Zero-range trimers of two identical ⁵²Cr bosons and one ¹³³Cs atom

Two identical ⁵²Cr bosons and one ¹³³Cs atom are at rest in the continuum, with orbital angular momentum L = 0. Units are such that ħ²/2m = 1 and 52/133. The ⁵²Cr–¹³³Cs and ⁵²Cr–⁵²Cr pairs have zero-range s-wave forces, which act only while the third particle's wave number q is below Λ = 1. The scattering length is a₁ = −50, −200, −1000, ∞, 5000, 100 or 20 for the first, with a₂ = ∞. Enclose the trimers' energies E = −B.

Bounds and ranges are rounded outwards (lower ends down, upper ends up), with λ and each entry of Schur's maximum rounded up. Percentage excesses and successive ratios come from the printed bounds.

Counting levels. Below the dimer threshold, the number of levels under −B equals the number of eigenvalues above 1 of the Skorniakov–Ter-Martirosian kernel K(q, q′) on 0 < q < Λ (Birman–Schwinger). With k = ħ²/2m, a pair ij and its spectator l have kinetic energy κp² + νq², where κ = kᵢ + kⱼ and ν = kₗ + kᵢkⱼ/κ, and d(q) is the pair's inverse scattering amplitude. Passing a particle k from a pair κ to a pair κ′ contributes w/(π sin φ) times the Legendre function Q₀(z) = artanh(1/z), where sin φ = k/√(κκ′) and w counts the exchanges:
⁵²Cr–¹³³Cs has κ = 185/133 and ν = 237/185, so d₁(q) = √(0.9210q² + (133/185)B) − 1/a₁;
⁵²Cr–⁵²Cr has κ = 2 and ν ≈ 0.8910, so d₂(q) = √(0.4455q² + (1/2)B) − 1/a₂;
w = 1 and sin φ ≈ 0.2811 give K₁₁ ≈ 1.132 Q₀[((185/133)q² + (185/133)q′² + B)/((104/133)qq′)]/√(d₁(q) d₁(q′));
w = √2 and sin φ ≈ 0.5995 give K₁₂ ≈ 0.7508 Q₀[(2q² + (185/133)q′² + B)/(2qq′)]/√(d₁(q) d₂(q′)).
K is symmetric, and its other blocks vanish. These decimals are rounded, and everything is calculated from the unrounded κ, ν and sin φ.

Scale invariance. At B = 1/a = 0 and without the cut-off, each block multiplies q^(is − 1/2) by 2w sinh(φs)/[s sin 2φ cosh(πs/2)], with q measured in units of √κ. At s = 0 these form the matrix [1.0562, 1.8949; 1.8949, 0], whose top eigenvalue is at most λ = 2.496. It falls to 1 at s₀ ∈ [1.03595, 1.03596], so when every a is infinite there is an Efimov tower, with energy ratios tending to exp(2π/s₀) ≈ 430.6. Since Q₀ is positive and falls as B grows, Schur's test rules out levels below −B if d(q) ≥ λq√(ν/κ) for all q < Λ. Take a₁ = 100, where the threshold is at B ≈ 0.0001391. The worst q is Λ, so B ≤ max of κ(λΛ√(ν/κ) + 1/a)² − νΛ², that is of 6.77 and 4.66.

Sharper tests. A trace of K² or K⁴ below 1 also excludes levels. For two-sided bounds, K is interpolated at n Gauss points on each of about 5 panels (more at shallower depths). Analyticity bounds the error in the Hilbert–Schmidt norm by a δ ∝ 3⁻ⁿ, and no eigenvalue moves by more. For the lowest level:
test | B ≥ | B ≤ | its excess over the best lower bound | time
Schur's test | – | 6.77 | 11493% | <0.01 s
tr K² < 1 | – | 0.101 | 73% | 0.06 s
tr K⁴ < 1 | – | 0.0646 | 11% | 0.06 s
n = 7, δ ≈ 0.099 | 0.034 | 0.096 | 64% | 0.08 s
n = 10, δ ≈ 0.0037 | 0.0573 | 0.0596 | 2.1% | 0.08 s
n = 14, δ ≈ 4.5×10⁻⁵ | 0.058385 | 0.058413 | 0.024% | 0.1 s
n = 19, δ ≈ 1.9×10⁻⁷ | 0.05839926 | 0.05839950 | 0.00041% | 0.1 s
At that level K's largest eigenvalues in size are about 1.000, −0.573, 0.191, −0.115 and 0.037; all but the 1 are slack in the traces. The leading eigenvector is 64% ⁵²Cr–¹³³Cs and 36% ⁵²Cr–⁵²Cr. As the depth below threshold shrinks, the three highest eigenvalues rise (uncertified; the trace runs over all, unrounded):
depth | first | second | third | tr K²
6 | 0.0420 | 0.00017 | 9.1×10⁻⁷ | 0.002347
0.6 | 0.3755 | 0.0211 | 0.00140 | 0.1876
0.06 | 0.9925 | 0.1873 | 0.0359 | 1.359
0.006 | 1.493 | 0.4989 | 0.1550 | 3.327
0.0006 | 1.857 | 0.8541 | 0.3461 | 5.693
6×10⁻⁶ | 2.408 | 1.370 | 0.6540 | 10.27
6×10⁻⁸ | 2.591 | 1.472 | 0.7097 | 11.63

The spectrum, with n = 19 (14 for the last column) and up to five levels. Depths are measured from the threshold.
a₁ | threshold B | depths of the levels | any other is shallower than
−50 | 0 | [0.04837, 0.04838] | 1×10⁻⁹
−200 | 0 | [0.05325, 0.05326]; [5.441×10⁻⁵, 5.442×10⁻⁵] | 1×10⁻⁹
−1000 | 0 | [0.05459, 0.05460]; [0.0001079, 0.0001080] | 1×10⁻⁹
∞ | 0 | [0.054937, 0.054939]; [0.00012443, 0.00012444]; [2.8897×10⁻⁷, 2.8899×10⁻⁷] | 1×10⁻⁹
5000 | 5.564×10⁻⁸ | [0.05500, 0.05501]; [0.0001278, 0.0001279]; [4.262×10⁻⁷, 4.263×10⁻⁷] | 1×10⁻⁹
100 | 0.0001391 | [0.05826, 0.05827]; [0.0002280, 0.0002281] | 1×10⁻⁸
20 | 0.003477 | [0.07001, 0.07002]; [5.611×10⁻⁶, 5.613×10⁻⁶] | 3×10⁻⁷
At a = ∞ successive ratios lie in [441.4, 441.6] and [430.5, 430.7], against the limit of about 430.6.